BH₂⁶⁺ as an equilateral triangle, lowest π state: a lower bound from the local energy, built term by term

An electron moves around these fixed nuclei, with positions (x, y, z) in bohr:
  1: charge 5 at (0.03, 0, 0)
  2: charge 1 at (−2.05, 1.2, 0)
  3: charge 1 at (−2.05, −1.2, 0)
E is the lowest level that is odd in z. In atomic units, without the constant repulsion between the nuclei, H = −∇²/2 + V, where V is the sum over the nuclei of −(charge)/(distance from the nucleus). The lowest such state is χ = z times a positive function, as it has no nodes beyond those that its symmetry forces. Since ∇²χ = 0, ∇²(χf) = χΔf, where Δf = ∇²f + 2∇χ·∇f/χ.
A variational calculation with many Gaussians gives E ≈ −3.9321 (computed). The task is to prove a lower bound without a basis set.

Terms that are alike share a coefficient, and are written as sums:
  Σ is over all the nuclei
  Σ_A is over nucleus 1
  Σ_B is over nuclei 2 and 3
  Σ_K is over the pairs (1, 2) and (1, 3), 2.4 apart
  Σ_L is over the pair (2, 3), 2.4 apart
  Σ_T is over the triple (1, 2, 3)
Inside a sum, a, b and d are the electron's distances from the first, second and third nucleus. So |∇a| = 1 and Δa = 4/a, and c = ∇a·∇b is the cosine of the angle between the directions to the two nuclei. Also r² = x² + y² + z².

The local energy of φ = χ exp(−S) is
  W = Hφ/φ = V + ΔS/2 − |∇S|²/2.
For any state ψ of this symmetry, integration by parts gives ⟨ψ|H − W|ψ⟩ = ∫|∇ψ − ψ∇φ/φ|²/2 ≥ 0, so E ≥ inf W (Barta's inequality). Here S must be finite inside the region. It may have cusps, but no kink across a surface, which would add a delta function to W. W is concave in the coefficients of S, so optimizing them is a convex problem with one constraint for each configuration, and only a few constraints are active. Adding a multiple of f to S changes W at the rate Δf/2 − ∇S·∇f. It can raise the best bound by at most its coefficient times the sum of these rates, weighted by the active constraints' Lagrange multipliers. Limits are for ε → 0⁺. Where W diverges, the constraint is that its leading coefficient is not negative, and the rates are those of that coefficient. The rates use the printed coefficients. Multipliers and optimized values are only computed. The multipliers add up to 1, apart from those where W diverges, and negligible ones are left out. “Proved” means that W ≥ the bound was verified for all configurations by interval arithmetic on boxes, with 1/r as a coordinate far away, and with each pole bounded through its coefficient. Proved bounds are rounded down, and the gaps and their percentages come from the bounds and E as printed.

Start with S = α Σ_A(a) + β Σ_B(a), a product of orbitals on all the nuclei. W's poles at the nuclei must not be negative, so α ≥ 5/2 and β ≥ 1/2. But far away all the ∇a are parallel, so |∇S|² tends to at least 49/4, and the best bound is only −49/8. S needs each cusp only near its own nucleus.

Each new term comes from a scan of simple ones, with additive constants sized from the variational calculation. Every candidate in turn is added, with all the coefficients roughly optimized, and one is picked by how close its bound comes to the computed E, with a penalty for a long formula. The other candidates shown are sampled afterwards, favouring those that gain, but leaving out any that beat it or nearly tie. Pairs of the candidates shown are tried too, though some may be skipped. A pair is kept only if it looks clearly better than those tried that include the term picked and have no tiny coefficient. The search also tries dropping a term that it added earlier. These tries are reported only when they are adopted.

Round 1. About 180 candidates are tried for a term γf, including these:
  f = Σ_K((a − b)²/(a + b)²), Δf = Σ_K(8(a − b)/(a(a + b)²) − 8(a − b)/(b(a + b)²) + 4(1 − c)/(a + b)² − 8(a − b)²/(a(a + b)³) − 8(a − b)²/(b(a + b)³) + 12(1 + c)(a − b)²/(a + b)⁴).
  f = x²/(2 + r²), Δf = 2/(2 + r²) − 18x²/(2 + r²)² + 8r²x²/(2 + r²)³.
  f = Σ_K(1/(a + b)), Δf = Σ_K(−4/(a(a + b)²) − 4/(b(a + b)²) + 4(1 + c)/(a + b)³).
  f = ln(2 Σ_A(exp(−1.2a)) + Σ_B(exp(−1.2a))).
  f = ln(Σ(1/(5 + a)⁴)), for which, with m for the sum, ∇m = Σ((−4/(5 + a)⁵)∇a), Δm = Σ(20/(5 + a)⁶ − 16/(a(5 + a)⁵)) and Δf = Δm/m − |∇m|²/m².
With all the coefficients optimized again:
  f | best γ | bound
  Σ_K((a − b)²/(a + b)²) | −0.41 | −4.38
  x²/(2 + r²) | no gain (meaning under about 1% of what is left to gain)
  Σ_K(1/(a + b)) | −0.57 | −5.71
  ln(2 Σ_A(exp(−1.2a)) + Σ_B(exp(−1.2a))) | −0.47 | −3.97
  ln(Σ(1/(5 + a)⁴)) | −1.3 | −4.08
Keep ln(2 Σ_A(exp(−1.2a)) + Σ_B(exp(−1.2a))), so that S = α Σ_A(a) + β Σ_B(a) + γ ln(2 Σ_A(exp(−1.2a)) + Σ_B(exp(−1.2a))).
With γ = −0.48, β = 0.036 and α = 1.98, E ≥ −3.974 is proved, which leaves a gap of 0.042 to the computed E.
At the optimum, the active constraints are:
  (1) (−0.25, 0, 0.9), 0.94 from nucleus 1: multiplier 0.79
  (2) (0.5, 0, 0), 0.47 from nucleus 1: multiplier 0.19
  (3) (−2.5, 1.4, 0), 0.49 from nucleus 2: multiplier 0.02

Round 2. About 170 candidates are tried for a term δf, including these:
  f = (x³ − 3xy²)/(0.2 + r²)², Δf = −44x³/(0.2 + r²)³ + 132xy²/(0.2 + r²)³ + 24r²x³/(0.2 + r²)⁴ − 72r²xy²/(0.2 + r²)⁴.
  f = 1/(0.5 + r²), Δf = 8r²/(0.5 + r²)³ − 10/(0.5 + r²)².
  f = Σ_T(ln(a + b + d)).
  f = x²y²/(2 + r²)², Δf = 2x²/(2 + r²)² + 2y²/(2 + r²)² − 52x²y²/(2 + r²)³ + 24r²x²y²/(2 + r²)⁴.
  f = Σ_K(ln(0.5 + ab)), Δf = Σ_K(4a/(b(0.5 + ab)) + 4b/(a(0.5 + ab)) + 2c/(0.5 + ab) − a²/(0.5 + ab)² − b²/(0.5 + ab)² − 2abc/(0.5 + ab)²).
  f = Σ_K(ln(a + b)), Δf = Σ_K(4/(a(a + b)) + 4/(b(a + b)) − 2(1 + c)/(a + b)²).
  f = Σ_K((a − b)²/(a + b)²).
With all the coefficients optimized again:
  f | rates at (1), (2), (3) | weighted sum | best δ | bound
  (x³ − 3xy²)/(0.2 + r²)² | 0.14, −24, 0.0058 | −4.4 | −0.00017 | −3.971
  1/(0.5 + r²) | 1.2, −1.9, 0.18 | 0.59 | 0.012 | −3.969
  Σ_T(ln(a + b + d)) | 0.0032, −0.38, −0.32 | −0.076 | −0.18 | −3.961
  x²y²/(2 + r²)² | 0.0076, 0.049, −0.19 | 0.012 | 0.048 | −3.972
  Σ_K(ln(0.5 + ab)) | −1.2, 2.0, −0.34 | −0.57 | −0.0029 | −3.971
  Σ_K(ln(a + b)) | −0.20, −0.37, −0.86 | −0.25 | −0.081 | −3.955
  Σ_K((a − b)²/(a + b)²) | 0.94, −1.7, −0.75 | 0.40 | 0.0096 | −3.970
Keep Σ_K(ln(a + b)), so that S = α Σ_A(a) + β Σ_B(a) + γ ln(2 Σ_A(exp(−1.2a)) + Σ_B(exp(−1.2a))) + δ Σ_K(ln(a + b)).
With δ = −0.08, γ = −0.504, β = 0.06 and α = 1.994, E ≥ −3.957 is proved, which leaves a gap of 0.025.
At the optimum, the active constraints are:
  (1) (−0.14, 0, 0.94), 0.96 from nucleus 1: multiplier 0.9
  (2) (−3.6, 0, 0), 2.0 from nuclei 2 and 3: multiplier 0.1
  (3) (0.03 + ε, 0, 0), on nucleus 1: εW → 2α − 2.27γ + 1.67δ − 5 (to three digits), multiplier 0.28

Round 3. About 170 candidates are tried for a term ηf, including these:
  f = Σ_L(ln(a² + b²)), Δf = Σ_L(20/(a² + b²) − 4a²/(a² + b²)² − 4b²/(a² + b²)² − 8abc/(a² + b²)²).
  f = ln(0.5 Σ_A(exp(−2a)) + Σ_B(exp(−2a))).
  f = Σ_K(ln(0.2 + (a − b)²)), Δf = Σ_K(8(a − b)/(a(0.2 + (a − b)²)) − 8(a − b)/(b(0.2 + (a − b)²)) + 4(1 − c)/(0.2 + (a − b)²) + 8(a − b)²(c − 1)/(0.2 + (a − b)²)²).
  f = ln(Σ(1/(0.5 + a))), for which, with m for the sum, ∇m = Σ((−1/(0.5 + a)²)∇a), Δm = Σ(2/(0.5 + a)³ − 4/(a(0.5 + a)²)) and Δf = Δm/m − |∇m|²/m².
  f = Σ_L((a − b)⁴), Δf = Σ_L(16(a − b)³/a − 16(a − b)³/b + 24(1 − c)(a − b)²).
With all the coefficients optimized again:
  f | rates at (1), (2), (3) | weighted sum | best η | bound
  Σ_L(ln(a² + b²)) | 0.00091, −1.1, 0 | −0.11 | −0.0053 | −3.9547
  ln(0.5 Σ_A(exp(−2a)) + Σ_B(exp(−2a))) | 1.1, 2.7, −3.9 | 0.17 | 0.12 | −3.9421
  Σ_K(ln(0.2 + (a − b)²)) | 0.22, −2.5, −3.2 | −0.95 | −0.0061 | −3.9506
  ln(Σ(1/(0.5 + a))) | 0.33, 0.51, −3.0 | −0.49 | −0.0011 | −3.9548
  Σ_L((a − b)⁴) | 0, 0, 0 | 0 | no gain
Keep ln(0.5 Σ_A(exp(−2a)) + Σ_B(exp(−2a))), so that S = α Σ_A(a) + β Σ_B(a) + γ ln(2 Σ_A(exp(−1.2a)) + Σ_B(exp(−1.2a))) + δ Σ_K(ln(a + b)) + η ln(0.5 Σ_A(exp(−2a)) + Σ_B(exp(−2a))).
With η = 0.12, δ = −0.086, γ = −0.745, β = 0.055 and α = 1.9586, E ≥ −3.9422 is proved, which leaves a gap of 0.010.
At the optimum, the active constraints are:
  (1) (0.12, 0, 0.85), 0.85 from nucleus 1: multiplier 0.79
  (2) (−0.3, 0, 0), 0.33 from nucleus 1: multiplier 0.09
  (3) (−3.4, 1.3, 0), 1.4 from nucleus 2: multiplier 0.07
  (4) (−0.9, 0.7, 0), 1.2 from nucleus 1: multiplier 0.05

Round 4. About 160 candidates are tried for a term ζf, including these:
  f = ln(Σ(1/(5 + a)²)), for which, with m for the sum, ∇m = Σ((−2/(5 + a)³)∇a), Δm = Σ(6/(5 + a)⁴ − 8/(a(5 + a)³)) and Δf = Δm/m − |∇m|²/m².
  f = Σ_L(ln(2 + ab)), Δf = Σ_L(4a/(b(2 + ab)) + 4b/(a(2 + ab)) + 2c/(2 + ab) − a²/(2 + ab)² − b²/(2 + ab)² − 2abc/(2 + ab)²).
  f = ln(0.2 Σ_A(exp(−3a)) + Σ_B(exp(−3a))).
  f = Σ_K(ln(2 + (a − b)²)), Δf = Σ_K(8(a − b)/(a(2 + (a − b)²)) − 8(a − b)/(b(2 + (a − b)²)) + 4(1 − c)/(2 + (a − b)²) + 8(a − b)²(c − 1)/(2 + (a − b)²)²).
With all the coefficients optimized again:
  f | rates at (1), (2), (3), (4) | weighted sum | best ζ | bound
  ln(Σ(1/(5 + a)²)) | 0.12, −1.0, 0.39, −0.34 | 0.015 | 0.093 | −3.9410
  Σ_L(ln(2 + ab)) | −0.29, 1.8, −0.90, 1.8 | −0.040 | −0.041 | −3.9407
  ln(0.2 Σ_A(exp(−3a)) + Σ_B(exp(−3a))) | 0.88, −10, 3.2, −5.3 | −0.25 | −0.015 | −3.9390
  Σ_K(ln(2 + (a − b)²)) | −0.32, −1.4, −1.1, 3.2 | −0.30 | −0.0086 | −3.9403
Keep ln(0.2 Σ_A(exp(−3a)) + Σ_B(exp(−3a))), so that S = α Σ_A(a) + β Σ_B(a) + γ ln(2 Σ_A(exp(−1.2a)) + Σ_B(exp(−1.2a))) + δ Σ_K(ln(a + b)) + η ln(0.5 Σ_A(exp(−2a)) + Σ_B(exp(−2a))) + ζ ln(0.2 Σ_A(exp(−3a)) + Σ_B(exp(−3a))).
With ζ = −0.015, η = 0.16, δ = −0.09, γ = −0.784, β = 0.056 and α = 1.95, E ≥ −3.9394 is proved, which leaves a gap of 0.0073.

So far, S = 1.95 Σ_A(a) + 0.056 Σ_B(a) − 0.784 ln(2 Σ_A(exp(−1.2a)) + Σ_B(exp(−1.2a))) − 0.09 Σ_K(ln(a + b)) + 0.16 ln(0.5 Σ_A(exp(−2a)) + Σ_B(exp(−2a))) − 0.015 ln(0.2 Σ_A(exp(−3a)) + Σ_B(exp(−3a)))
gives E ≥ −3.9394. The gap is 0.19% of the binding energy, −E.

The search went further. Those steps are left out, as each gained little or was not proved, but they did lead to a better bound. The best one proved is E ≥ −3.9384, which leaves a gap of 0.0063, and comes from
  S = 1.9429 Σ_A(a) + 0.05555 Σ_B(a) − 0.836 ln(2 Σ_A(exp(−1.2a)) + Σ_B(exp(−1.2a))) − 0.09 Σ_K(ln(a + b)) + 0.204 ln(0.5 Σ_A(exp(−2a)) + Σ_B(exp(−2a))) − 0.016 ln(0.2 Σ_A(exp(−3a)) + Σ_B(exp(−3a))) − 0.01 ln(0.1 Σ_A(exp(−3a)) + Σ_B(exp(−3a))).